Checking a proposed bound for a compass model in a field on a triangle

Each site has a spin ½ with Pauli matrices X, Y, Z, and a string is a product of these. A bound on the lowest eigenvalue E₀ is claimed by adding the numbered lines. Is the proof sound, and is the claim true?
  (a) H = −3X₁X₂ − 3Y₁Y₃ − 3Z₂Z₃ − X₁ − X₂ − X₃ − 2Z₁ − 2Z₂ − 2Z₃
    (1) −3Z₂Z₃ − 2Z₂ − 2Z₃ ≥ −3, as the strings commute, and their product keeps the three terms from all being negative
    (2) −X₁ ≥ −1
    (3) −2Z₁ − 3X₁X₂ − 3Y₁Y₃ ≥ −√22, as these anticommute
    (4) −X₂ ≥ −1
    (5) −X₃ ≥ −1
    Claim: E₀ ≥ −6 − √22
  (b) H = 3Y₁Y₂ + 3X₁X₃ + 3Z₂Z₃ − X₁ − X₂ − X₃ − Z₁ − Z₂ − Z₃
    (1) 3X₁X₃ − X₁ − X₃ ≥ −3, as one term is frustrated
    (2) 3Z₂Z₃ − Z₂ − Z₃ ≥ −3, as one term is frustrated
    (3) −Z₁ − X₂ + 3Y₁Y₂ ≥ −√11, as these anticommute
    Claim: E₀ ≥ −6 − √11
  (c) H = −2X₁X₂ − 2Z₁Z₃ − 2Y₂Y₃ − X₁ − X₂ − X₃ − Z₁ − Z₂ − Z₃
    (1) −X₁ − Z₁ ≥ −√2, as these anticommute
    (2) −X₂ ≥ −1
    (3) −2X₁X₂ − Z₂ − 2Z₁Z₃ − 2Y₂Y₃ ≥ −√13, as these anticommute
    (4) −X₃ − Z₃ ≥ −√2, as these anticommute
    Claim: E₀ ≥ −1 − 2√2 − √13

Proved bounds are rounded outwards (lower ones down, upper ones up). Percentages come from the rounded numbers as printed.

(a) Line by line:
(1) (−Z₂Z₃)(−Z₂) = Z₃, so when the first two terms are negative the third is negative too. The least value is −7, not −3.
(2) (−X₁)² = 1, so the minimum is −1.
(3) (−2Z₁ − 3X₁X₂ − 3Y₁Y₃)² = 22, so the minimum is −√22.
(4) (−X₂)² = 1, so the minimum is −1.
(5) (−X₃)² = 1, so the minimum is −1.
The left sides add up to H. With line (1) corrected, the argument proves only E₀ ≥ −7 − 1 − √22 − 1 − 1 = −10 − √22 ≥ −14.6905, against the claimed −6 − √22 ≈ −10.6904.

For an upper bound, take the state (unnormalized, with Z = 1 on ↑):
  5|↑↑↑⟩ + |↑↑↓⟩ + |↑↓↑⟩ + 2|↓↑↑⟩ − |↓↑↓⟩ + |↓↓↑⟩ on sites 1, 2 and 3, with ⟨X₁⟩ = 20/33, ⟨Z₁⟩ = 7/11, ⟨X₂⟩ = ⟨X₁X₂⟩ = ⟨Y₁Y₃⟩ = 14/33, ⟨Z₂⟩ = ⟨Z₃⟩ = 29/33, ⟨X₃⟩ = 2/11, ⟨Z₂Z₃⟩ = 25/33
This gives ⟨H⟩ = −3·(14/33) − 3·(14/33) − 3·(25/33) − 20/33 − 14/33 − 2/11 − 2·(7/11) − 2·(29/33) − 2·(29/33) = −119/11 ≤ −10.8181. That is below the claimed bound, so the claim is false.

Hence −14.6905 ≤ E₀ ≤ −10.8181, a gap of 36% of the trial energy's depth below the spectrum's mean (at 0). Numerically (uncertified) E₀ ≈ −10.8962, so the lower bound has 98% of the slack.

(b) Line by line:
(1) (X₁X₃)(−X₁) = −X₃, so when the first two terms are negative the third is positive. The cheapest term to give up leaves −3.
(2) (Z₂Z₃)(−Z₂) = −Z₃, so when the first two terms are negative the third is positive. The cheapest term to give up leaves −3.
(3) Z₁ and X₂ commute, and leave the cross term 2(−Z₁)(−X₂) = 2Z₁X₂. The square is 11 + 2Z₁X₂, so the minimum is −√13, not −√11.
The left sides add up to H. With line (3) corrected, the argument proves only E₀ ≥ −3 − 3 − √13 = −6 − √13 ≥ −9.6056, against the claimed −6 − √11 ≈ −9.3166.

For an upper bound, take the state:
  3|↑↑↑⟩ + 3|↑↑↓⟩ + 7|↑↓↑⟩ + |↑↓↓⟩ − 3|↓↑↑⟩ − 3|↓↑↓⟩ + 2|↓↓↑⟩ − |↓↓↓⟩ on sites 1, 2 and 3, with ⟨X₁⟩ = −10/91, ⟨Z₁⟩ = 45/91, ⟨X₂⟩ = 6/13, ⟨Z₂⟩ = −19/91, ⟨X₃⟩ = 46/91, ⟨Z₃⟩ = 51/91, ⟨X₁X₃⟩ = −46/91, ⟨Y₁Y₂⟩ = −54/91, ⟨Z₂Z₃⟩ = −51/91
This gives ⟨H⟩ = 3·(−54/91) + 3·(−46/91) + 3·(−51/91) + 10/91 − 6/13 − 46/91 − 45/91 + 19/91 − 51/91 = −608/91 ≤ −6.6813. That does not contradict the claim.

On any set of mutually anticommuting strings P, Σ⟨P⟩² ≤ 1, because the operator Σ⟨P⟩P has the mean Σ⟨P⟩² and squares to that same number. These inequalities can be added with weights. The weighted sets
  1 × {Y₁Y₂, X₁, Z₁}
  1 × {Y₁Y₂, X₂, Z₂}
  1 × {X₃, Z₃}
  3 × {Y₁Y₂, X₁X₃, Z₂Z₃}
add up to 5⟨Y₁Y₂⟩² + 3⟨X₁X₃⟩² + 3⟨Z₂Z₃⟩² + ⟨X₁⟩² + ⟨X₂⟩² + ⟨X₃⟩² + ⟨Z₁⟩² + ⟨Z₂⟩² + ⟨Z₃⟩² ≤ 6. By Cauchy–Schwarz, with each squared coupling divided by its coefficient in that sum,
  ⟨H⟩² ≤ 6·(9/5 + 9/3 + 9/3 + 1 + 1 + 1 + 1 + 1 + 1) = 414/5,
so E₀ ≥ −9.0995. The claim is true, though its proof was not sound.

Hence −9.0995 ≤ E₀ ≤ −6.6813, a gap of 36% of the trial energy's depth below the spectrum's mean (at 0). Numerically E₀ ≈ −6.6934, so the lower bound has over 99% of the slack.

(c) Line by line:
(1) (−X₁ − Z₁)² = 2, so the minimum is −√2.
(2) (−X₂)² = 1, so the minimum is −1.
(3) Z₂ and Z₁Z₃ commute, and leave the cross term 2(−Z₂)(−2Z₁Z₃) = 4Z₁Z₂Z₃. The square is 13 + 4Z₁Z₂Z₃, so the minimum is −√17, not −√13.
(4) (−X₃ − Z₃)² = 2, so the minimum is −√2.
The left sides add up to H. With line (3) corrected, the argument proves only E₀ ≥ −√2 − 1 − √17 − √2 = −1 − 2√2 − √17 ≥ −7.9516, against the claimed −1 − 2√2 − √13 ≈ −7.4340.

For an upper bound, take the state:
  6|↑↑↑⟩ + 2|↑↑↓⟩ + 4|↑↓↑⟩ + 2|↓↑↑⟩ + |↓↑↓⟩ + 2|↓↓↑⟩ on sites 1, 2 and 3, with ⟨X₁⟩ = 44/65, ⟨Z₁⟩ = 47/65, ⟨X₂⟩ = 56/65, ⟨Z₂⟩ = 5/13, ⟨X₃⟩ = 28/65, ⟨Z₃⟩ = 11/13, ⟨X₁X₂⟩ = 8/13, ⟨Z₁Z₃⟩ = 41/65, ⟨Y₂Y₃⟩ = 4/13
This gives ⟨H⟩ = −2·(8/13) − 2·(41/65) − 2·(4/13) − 44/65 − 56/65 − 28/65 − 47/65 − 5/13 − 11/13 = −457/65 ≤ −7.0307. That does not contradict the claim.

The weighted sets
  1 × {X₁, Z₁}
  2 × {X₁X₂, Z₁Z₃, Y₂Y₃}
  1 × {Y₂Y₃, X₂, Z₂}
  1 × {Y₂Y₃, X₃, Z₃}
add up to 2⟨X₁X₂⟩² + 2⟨Z₁Z₃⟩² + 4⟨Y₂Y₃⟩² + ⟨X₁⟩² + ⟨X₂⟩² + ⟨X₃⟩² + ⟨Z₁⟩² + ⟨Z₂⟩² + ⟨Z₃⟩² ≤ 5. By Cauchy–Schwarz,
  ⟨H⟩² ≤ 5·(4/2 + 4/2 + 4/4 + 1 + 1 + 1 + 1 + 1 + 1) = 55,
so E₀ ≥ −√55 ≥ −7.4162. The claim is true, though its proof was not sound.

Hence −7.4162 ≤ E₀ ≤ −7.0307, a gap of 5.5% of the trial energy's depth below the spectrum's mean (at 0). Numerically E₀ ≈ −7.0781, so the lower bound has 88% of the slack.